Delsarte–Yudin and Cohn–Woo three-point bounds for 18 axes on ℝP³ with the long-range repulsion −r

N = 18 undirected axes in ℝ⁴ act as classical particles. Two at an angle θ have the distance r = sin θ. (As unit quaternions they are orientations of a rigid body, and θ is half the rotation angle.) The energy E sums −r over all 153 pairs, and E₀ is its minimum.

Bounds are rounded outwards (lower ones down, upper ones up). The percentages that pairs and triples leave or close come from the printed bounds, and shares of the slack are rounded so that they add up.

With t = cos²θ, a pair has f(t) = −(1 − t)^(1/2). The zonal polynomials of ℝP³ are P₁ = (4t − 1)/3, P₂ = (16t² − 12t + 1)/5, P₃ = (64t³ − 80t² + 24t − 1)/7, P₄ = (256t⁴ − 448t³ + 240t² − 40t + 1)/9, … By the addition theorem, each structure factor S_k = 1 + (1/9) Σ_pairs P_k(t) is a sum of squares. For h = Σ c_k P_k,
E = 162 c₀ − 9 h(1) + Σ_pairs (f − h) + 9 Σ_(k≥1) c_k S_k,
so E₀ ≥ 162 c₀ − 9 h(1) if h ≤ f and c₁, c₂, … ≥ 0.

Where should h touch f? The uniform moments are ⟨t^j⟩ = 1/4, 1/8, 5/64, … If S₁ to S_m vanished, a particle's 17 partners would have Σ t^j = 18⟨t^j⟩ − 1 = 7/2, 5/4, 13/32, … up to j = m. Rule m, the Gauss or Radau quadrature for these sums, puts w partners at each root t of a polynomial. As f's derivatives are nonnegative, its Hermite interpolant there is an h ≤ f. Each has c_k ≥ 0, and proves E₀ ≥ 9 Σ w f. The last column is the rule's own 1 + Σ w P_(m+1)(t), which no real configuration can make negative. All entries are calculated from the unrounded t and w.
m | polynomial | t (w) | f(t) | lower bound | S_(m+1)
1 | 34t − 7 | 7/34 (17) | −0.8911 | −136.344 | −1.7
2 | t(14t − 5) | 0 (7.2), 5/14 (9.8) | −1.000, −0.8018 | −135.5174 | 0.37
At m = 3, 64t² − 18t − 1 has a root outside (0, 1). Rule 2 has S₄ = 3.0, S₅ = −0.46, S₆ = 1.1, S₇ = 1.3, S₈ = 1.3. Imposing S_k ≥ 0 up to k = 14 gives −135.5078.

For an explicit h of degree 2, round the nodes to 0, 0.35, 0.35 (doubled where h is tangent). Calculated unrounded and shown to 6 decimals, f's divided differences are
order 0: −1, −0.806226, −0.806226
order 1: 0.553641, 0.620174
order 2: 0.190094
h = −1 + 0.553641t + 0.190094t(t − 0.35)
= −1 + 0.487108t + 0.190094t²
= −0.854461 + 0.472259 P₁ + 0.059404 P₂.
Here f − h = t(t − 0.35)² f⁽³⁾(ξ)/6 ≥ 0, h(1) = −0.322798 and E₀ ≥ −135.518.

Could real particles follow rule 2? Call its shells A, B. The polynomials ℓ_a = Σ ℓ_ak P_k that are 1 on shell a and 0 on the others are 0.3 − 2.1 P₁, 0.7 + 2.1 P₁. Sums of their products would be uniform averages, so a pair in shell c, at t, would carry 18 Σ ℓ_ak ℓ_bk P_k(t)/n_k − ℓ_a(1)δ_bc − ℓ_b(1)δ_ac triangles with the other sides a and b, where n_k = 1, 9 counts harmonics. The table uses the unrounded t and ℓ.
ab on c | Gram determinant (best signs) | count
AA on A | 1 | 2.28
AB on A | 0.643 | 3.92
BB on A | 0.286 | 5.88
AA on B | 0.643 | 2.88
AB on B | 0.286 | 4.32
BB on B | 0.355 | 4.48
The counts aren't all integers.

For three distinct particles x, y, z let u = x·y, v = x·z, p = y·z − uv and q = (1 − u²)(1 − v²). The zonal polynomials of the azimuths about x become Q₀ = 1, Q₁ = p, Q₂ = (3p² − q)/2, Q₃ = (5p³ − 3pq)/2, Q₄ = (35p⁴ − 30p²q + 3q²)/8, Q₅ = (63p⁵ − 70p³q + 15pq²)/8, … Averaged over triples, for i, j of the parity of k, M_k[i, j] = 16⟨u^i v^j Q_k⟩ + ⟨u^(i+j) (1 − u²)^k⟩ is positive semidefinite, by the same addition theorem, and the Gram determinant requires q ≥ p². A semidefinite program adds this up to total degree D, and interval arithmetic verifies its bound.
D | moments | nearest shells t (w) with w > 0.06, uncertified | lower bound | seconds
8 | 14 | 0.01 (7.6), 0.37 (9.4) | no gain | 0.3
12 | 33 | 0 (4.1), 0.03 (3.6), 0.37 (9.3) | −135.5061 | 0.6
16 | 63 | 7×10⁻⁵ (3.9), 0.04 (4), 0.28 (0.8), 0.38 (8.3) | −135.4958 | 0.9
20 | 107 | 0.0005 (4.4), 0.04 (3), 0.1 (0.8), 0.37 (8.6), 0.46 (0.2) | −135.4949 | 4.3
24 | 168 | 0.002 (4.6), 0.05 (3.5), 0.37 (8.8) | −135.4946 | 37

The best of 1000 numerical descents has, numerically, the same distances around every particle. Its pairs lie at t = 0 (×45), 0.028 (×18), 1/4 (×36), 0.388 (×36), 0.447 (×18), where f = −1.000, −0.9857, −0.8660, −0.7826, −0.7440 (at the unrounded t). Its verified energy gives −135.4946 ≤ E₀ ≤ −135.4840. Random positions average −129.870, so the correlation energy (the amount that the upper bound saves) is 5.614. Pairs alone leave 0.42% of the correlation energy. Triples close 0% of that at D = 8, 7.1% at D = 12, 50.4% at D = 16, 54.2% at D = 20 and 55.5% at D = 24, leaving 0.19%.

At D = 16 the gain over pairs (uncertified) falls to 91% without q ≥ p², 19% without M₁, 27% without M₂, 10% without M₃, 66% without M₄ and 41% without M₅. It stays above 95% without M₀. These tests don't cover the other constraints. At D = 24, S₁ to S₆ are 0, 0.0063, 0.53, 2.5, 0.25, 0.56 in the relaxed optimum (where 0 means under 10⁻⁴) and 0, 0.0041, 0.60, 2.4, 0.075, 1.1 in the trial. On the trial, the certificate's slack comes from M₅ (41%), M₄ (29%), penalized triangles (10%), M₆ (7%), M₃ (7%) and smaller terms (6%). No pair's slack can exceed the gap, so interval bounds on it show that a ground state has every r ≥ 0.24.